Temple and Schur bounds for Ni₃Cr₂ as an edge-capped cubane

Sites 1, 2 are Cr³⁺ (s = 3/2); sites 3, 4, 5 are Ni²⁺ (s = 1). H = Σ J Sᵢ·Sⱼ over 8 bonds (model values, cm⁻¹):
J = 21 on 2–5
J = 12 on 1–3, 1–4, 2–3, 2–4
J = 11 on 1–5
J = 10 on 3–4
J = 3 on 1–2
Bound E(S), the lowest energy of total spin S, and find the ground state's spin.

Bounds are rounded outwards (lower ones down, upper ones up), and the squared elements w and the terms of Schur's sum are rounded up. Errors and differences come from the printed numbers.

With S(…) summing spins, H is H₀ = 3 S₁·S₂ + 10 S₃·S₄ + 12 S(1,2)·S(3,4,5) plus V = −S₁·S₅ + 9 S₂·S₅. If S(1,2), S(3,4) and S(3,4,5) have spins a, b and c, H₀ has Kambe's levels ε = −4.5 a(a+1) + 5 b(b+1) − 6 c(c+1) + 6 S(S+1) − 31.25. Piece by piece,
  −S₁·S₅ ≥ −(3/2)×1 = −1.5
  9 S₂·S₅ ≥ −9×1×(3/2 + 1) = −22.5
So V ≥ −1.5 − 22.5 = −24.

By Weyl, a sector's nth level is at least its nth ε − 24; ρ is this bound for n = 2. Its first Kambe state has ⟨H⟩ = η ≥ E, where each bond of V adds J × projection factors × the dot product of the groups it joins. V's squared elements w to other states follow from 6j symbols, and only nonzero ones are listed. Temple gives E ≥ η − Σw/(ρ − η) if η < ρ. The Schur complement gives E ≥ L if L < ρ and Σ w/(ε − 24 − L) ≤ η − L.

S = 0, 7 multiplets: (a, b, c) = (3, 2, 3) at ε = −127.25, (2, 1, 2) at −84.25, (2, 2, 2) at −64.25, (1, 0, 1) at −52.25, …
  η = −127.25 − 1×(1/2)×(1/3)×(−12) + 9×(1/2)×(1/3)×(−12) = −143.25, and ρ = −108.25.
  To (2, 2, 2) at −64.25: w = (−1 − 9)²×7/10 = 70
  Temple: E ≥ −143.25 − 70/35 ≥ −145.250.
  Schur: L = −144.495 works, as 70/56.245 ≤ 1.2446 ≤ 1.245.

S = 1, 18 multiplets: (a, b, c) = (3, 2, 3) at ε = −115.25, (3, 1, 2) at −99.25, (2, 2, 3) at −88.25, (3, 2, 2) at −79.25, …
  η = −115.25 − 1×(1/2)×(1/3)×(−11) + 9×(1/2)×(1/3)×(−11) = −1559/12, between −129.91667 and −129.91666, and ρ = −123.25.
  To (2, 2, 3) at −88.25: w = (−1 − 9)²×1/9 < 11.112
  To (3, 2, 2) at −79.25: w = (−1 + 9)²×2/9 < 14.223
  To (2, 2, 2) at −52.25: w = (−1 − 9)²×28/45 < 62.223
  Temple: E ≥ −129.91667 − 87.558/6.66666 ≥ −143.051, worse than Weyl's −139.25.
  Schur: L = −132.085 works, as 11.112/19.835 + 14.223/28.835 + 62.223/55.835 ≤ 0.56023 + 0.49326 + 1.11441 = 2.1679 ≤ 2.16833.

Diagonalization certifies −144.18947 ≤ E(0) ≤ −144.18946. Errors from that upper end, relative to η − E ≈ −143.25 + 144.18946 = 0.93946, with Schur and Ritz keeping the lowest Kambe states exactly:
  Weyl: ≥ −151.25 (752%)
  Temple: ≥ −145.250 (113%)
  1 to 2 states: ≥ −144.495 (33%), ≤ −143.25 (100%)
  3 to 5 states: ≥ −144.1946 (0.55%), ≤ −144.171 (2.0%)
  6 states: ≥ −144.18947 (<0.01%), ≤ −144.18946 (<0.01%)
Second-order perturbation theory, −143.25 − 70/63 ≈ −144.361, is too low by 18% of η − E.

For other spins Weyl gives E(2) ≥ −115.25 from (3, 2, 3), E(3) ≥ −79.25 from (3, 2, 3), E(4) ≥ −31.25 from (3, 2, 3), and no less for the rest. So S = 0 is lowest, by between −132.085 + 144.18946 = 12.10446 and −129.91666 + 144.18947 = 14.27281 cm⁻¹.